A moment bootstrap for the t–J model on the square tube at n = 7/8

Spin-½ electrons move on an infinite one-dimensional lattice with sites A, B, C and D in each cell, and the operators c are projected so that no site is doubly occupied. Each cell's bonds, with the far end's cell offset in brackets, are of two types:
  α (legs): A–A(1), B–B(1), C–C(1), D–D(1), with t = 1, J = 0.4
  β (rungs): A–B, A–D, B–C, C–D, with t = 1.5, J = 0.9
Each site has four bonds.

  H = Σ_bonds [−t T_ij + J(S_i·S_j − (1/4) n_i n_j)],

with T_ij = Σ_σ (c†_iσ c_jσ + h.c.), n_i = n_i↑ + n_i↓ and S_i the spin at i. There are n = 7/8 electrons per site, or 7/2 per cell, and e is the ground-state energy per site. Which families of operators raise the lower bound on e most?

Bounds on e are rounded outwards (lower ones down, upper ones up), and a tiny safety margin can shift even round values. Gaps and percentages come from the rounded bounds.

For any operators O_a, the matrix ⟨O_a† O_b⟩ is positive semidefinite. The expectation values (moments) of a ground state averaged over the symmetries of H obey this. So the least energy of all symmetric moments that do, and that have the given density, is a lower bound, which a sum of squares certifies. Sites are named by position, so B1 is site B of cell 1. The equation of motion
  [c↑(A1), H] = −[c↑(A0) + c↑(A2)] − 1.5 [c↑(B1) + c↑(D1)] − 0.1 [n(A0) + n(A2)] c↑(A1) + 0.2([S(A0) + S(A2)]·σ c(A1))↑ + 0.5 n(A1) [c↑(A0) + c↑(A2)] − (S(A1)·σ [c(A0) + c(A2)])↑ − 0.225 [n(B1) + n(D1)] c↑(A1) + 0.45([S(B1) + S(D1)]·σ c(A1))↑ + 0.75 n(A1) [c↑(B1) + c↑(D1)] − 1.5(S(A1)·σ [c(B1) + c(D1)])↑
suggests which O to try, with σ the Pauli matrices.

Positive density matrices on single bonds, kept throughout, give e ≥ −1.6001. At that optimum the amplitudes g = ⟨c†_i↑ c_j↑⟩ around a site have Σg² = 4 × 0.063² ≈ 0.016, within Pauli's limit ⟨n↑⟩(1 − ⟨n↑⟩) = 0.438 × 0.562 ≈ 0.246. Operators are taken from windows: those of radius 0 to 4, counted in bonds, around the site A0 hold 1, 5, 12, 20 and 28 sites. Taking as O every c_i and c†_i in the largest window gains nothing at this precision. That optimum has Σg² = 4 × 0.063² ≈ 0.016. The site is empty, spin up or spin down with probabilities 0.125, 0.4375 and 0.4375, and Cauchy–Schwarz limits Σg² to 0.125 × 0.4375 ≈ 0.055.

Upper bounds come from trial states. Uncorrelated sites, filled at random, have energy −637/2560. A Fermi sea with one fixed spin direction on each site in a doubled cell (a net spin of 0.06 per site, densities that differ by up to 0.58 on equivalent sites) gives e ≤ −0.7549. Matrix-product states of bond dimension 16, 40 and 100 give e ≤ −0.9949, −1.0107 and −1.0149. A gap is the distance from a lower bound to −1.0149, relative to the energy −637/2560 + 1.0149 ≈ 0.7661 gained over the uncorrelated sites.

Each round now tries every remaining family and keeps the best. One-site operators fill the window of radius 4, and the others that of radius 3, which has 32 bonds. Here a pair i, j is a bond; l is two bonds from i; ñ_i = n_i − 2/3. Adjoints and all spin components are included. The 5-site ρ is the density matrix of the sites A0 B0 C0 D0 A1. A ground state also has ⟨[H, O]⟩ = 0, which is tried for number-conserving O of low degree whose equation needs no new moments. Each entry is the rise of the rounded lower bound, in percent of the distance 0.5852 from −1.6001 to the upper bound, and 0 stands for anything under 0.05.
family | new moments at first | round 1 | round 2 | round 3 | round 4
{n_i, S_i, c†_i c_j} | 235 | 17.5 | 0 | 0.3 | 0.1
c_i c_j | 72 | 0 | 0.6 | 0.4 | 0
ñ_i c_j | 159 | 0 | 2.0 | 2.0 | kept
S_i c_j | 257 | 77.4 | kept | kept | kept
S_i S_j | 101 | 44.4 | 0 | 0 | 0
ñ_i ñ_j | 38 | 0 | 0 | 0 | 0
c_i c_l | 168 | 0 | 0 | 0 | 0.3
ñ_i c_l | 333 | 0 | 0.2 | 0.6 | 0.8
5-site ρ | 294 | 74.0 | 4.7 | kept | kept
⟨[H, O]⟩ = 0 | 0 | no equations | no equations | 0.1 | 0.1
Once S_i c_j is in, the gain from ñ_i c_j grows from 0% to 2.0%. Once S_i c_j is in, the gain from c_i c_j grows from 0% to 0.6%. Most of what 5-site ρ offered in round 1 is also supplied by S_i c_j. Most of what S_i S_j offered in round 1 is also supplied by S_i c_j.

In the ladder each row adds to those above it. The last columns are some uncertified means at one optimum. Sums and limits use their unrounded values.
added | moments | largest matrix | seconds for this solve alone | lower bound | gap | T_ij on α | S_i·S_j on α | T_ij on β | S_i·S_j on β | n_i n_j on β | Σg² | its Cauchy–Schwarz limit
bonds only | 7 | 2 | <0.1 | −1.6001 | 76% | 0.250 | −0.563 | 0.250 | −0.563 | 0.750 | 0.016 | 0.055
c_i | 28 | 28 | <0.1 | −1.6001 | 76% | 0.250 | −0.563 | 0.250 | −0.563 | 0.750 | 0.016 | 0.055
S_i c_j | 285 | 92 | 0.9 | −1.1471 | 17% | 0.205 | −0.213 | 0.208 | −0.335 | 0.750 | 0.011 | 0.055
5-site ρ | 553 | 92 | 2 | −1.1195 | 14% | 0.209 | −0.217 | 0.194 | −0.318 | 0.761 | 0.010 | 0.055
ñ_i c_j | 826 | 156 | 5 | −1.1080 | 12% | 0.206 | −0.201 | 0.196 | −0.312 | 0.760 | 0.010 | 0.055
ñ_i c_l | 1571 | 260 | 26 | −1.1032 | 12% | 0.206 | −0.199 | 0.196 | −0.309 | 0.761 | 0.010 | 0.055
all the others at once | 2366 | 260 | 39 | −1.0975 | 11% | 0.211 | −0.187 | 0.194 | −0.304 | 0.760 | 0.010 | 0.055
A spin with four neighbours has Σ_j S_i·S_j ≥ −1.5. In the row 'c_i', a site holds a spin with probability 0.875, which allows −1.313, yet the sum is −2.250. The later rows respect this to 0.01.

From the bound −1.1032 after round 4, leaving out S_i c_j costs 0.0592; c_i costs 0.0490; 5-site ρ costs 0.0282; ñ_i c_j costs 0.0125; ñ_i c_l costs 0.0048.

The gap 0.0826 of the best bound splits among the terms of H by the difference of their uncertified means:
term | coefficient per site | mean in the bound | in the best trial state | part of the gap
T_ij on α bonds | −1 | 0.2115 | 0.1572 | 0.0543
S_i·S_j on α bonds | 0.4 | −0.1875 | −0.0681 | 0.0478
n_i n_j on α bonds | −0.1 | 0.7546 | 0.7555 | −0.0001
T_ij on β bonds | −1.5 | 0.1939 | 0.1803 | 0.0204
S_i·S_j on β bonds | 0.9 | −0.3040 | −0.3466 | −0.0383
n_i n_j on β bonds | −0.225 | 0.7604 | 0.7674 | −0.0016
These approximate parts add up to 0.0825.

Result: −1.0975 ≤ e ≤ −1.0149, a gap of 11%. The best mean-field energy found, −0.7549, is too high by 0.2600 to 0.3426.